Two bosons and an impurity in a one-dimensional trap

Two identical bosons A of mass 3 and an atom B of mass 4 move on a continuous line, each in a harmonic trap with ħ = ω = 1. Pairs repel by gδ(x − x′), with g(AA) = 0 and g(AB) = 0.5. E is the lowest level of even parity of the internal motion, without the centre of mass's ½.

Bounds are rounded outwards (lower ones down, upper ones up). Gaps come from the printed numbers.

In mass-scaled coordinates this is a plane oscillator, where a pair of reduced mass μ makes a δ line of strength γ = g√μ: 0.5√(12/7) = 0.65465 for AB. Each ordering fills a wedge of angle φ, with cos²φ = (3/2) × (12/7)/3² = 2/7 (57.688°) for AAB and cos²φ = (12/7) × (12/7)/4² = 9/49 (64.623°) for ABA. Free levels are 1, 3, 3, 5, 5, 5, 7, 7, …, and hard cores on all three pairs give 1 + 180°/64.623° in ABA, so 1 ≤ E ≤ 3.786.

In the free state with (0, 0) quanta along and across AA, √π V = 2 × 0.65465 ≈ 1.309, so first order estimates 1 + 1.309/√π = 1.739.

Weinstein weakens each line by letting it act on only n Hermite modes. With G their free resolvent, each negative eigenvalue of 1/γ + G(ε) is a level lifted above ε. Take ε = 1.55 and the mode exp(−x²/2), which leaves 1.05 for the motion across. On one line G = Γ(−0.275)/2Γ(0.225) = −0.5653. Between lines √π G = Σⱼ C(2j, j) 4⁻ʲ cos²ʲφ/(2j + 1 − ε):
AB and the other AB: −1/0.55 + (9/98)/1.45 + (243/19208)/3.45 + 0.00194/5.45 + 0.000311/7.45 + …, so the whole series gives G = −0.9878.
On the normalized sum of the AB modes, 1/γ + G = 1.5275 − 0.5653 − 0.9878 ≈ −0.026. Of one free level under 1.55, none can stay, so E ≥ 1.55. At 1.6, 0.155 lifts zero of one, too few.

Rayleigh–Ritz with polynomials in each wedge's polar coordinates gives upper bounds. Gaps are relative to the shift from 1, about 0.566.
n | trial functions | lower | upper | gap | time
1 | 6 | 1.556 | 1.568 | 2.1% | 40 ms
2 | 15 | 1.5640 | 1.5661 | 0.37% | 50 ms
4 | 45 | 1.56545 | 1.56595 | 0.088% | 50 ms
8 | 91 | 1.56579 | 1.56595 | 0.028% | 60 ms
16 | 191 | 1.565895 | 1.565945 | 0.0088% | 0.11 s
32 | 305 | 1.565927 | 1.565945 | 0.0032% | 0.21 s
So 1.565927 ≤ E ≤ 1.565945.

The same methods enclose the other low levels of this symmetry.
level | free | bounds (lower at n = 8) | all cores hard
second | 3 | [3.091816, 3.091825] | 1 + 180°/57.688° ≈ 4.120 in AAB
third | 3 | [3.46390, 3.46415] | 3 + 180°/64.623° ≈ 5.785 in ABA
fourth | 5 | [5.071040, 5.071053] | 3 + 180°/57.688° ≈ 6.120 in AAB
fifth | 5 | [5.144893, 5.144903] | 1 + 360°/57.688° ≈ 7.240 in AAB
sixth | 5 | [5.40988, 5.41019] | 5 + 180°/64.623° ≈ 7.785 in ABA

Scaling all couplings:
g(AB) | lower at n = 16 | upper
0.05 | 1.0718750 | 1.0718752
0.25 | 1.3225414 | 1.3225512
1 | 1.88766 | 1.88783
5 | 2.41772 | 2.41807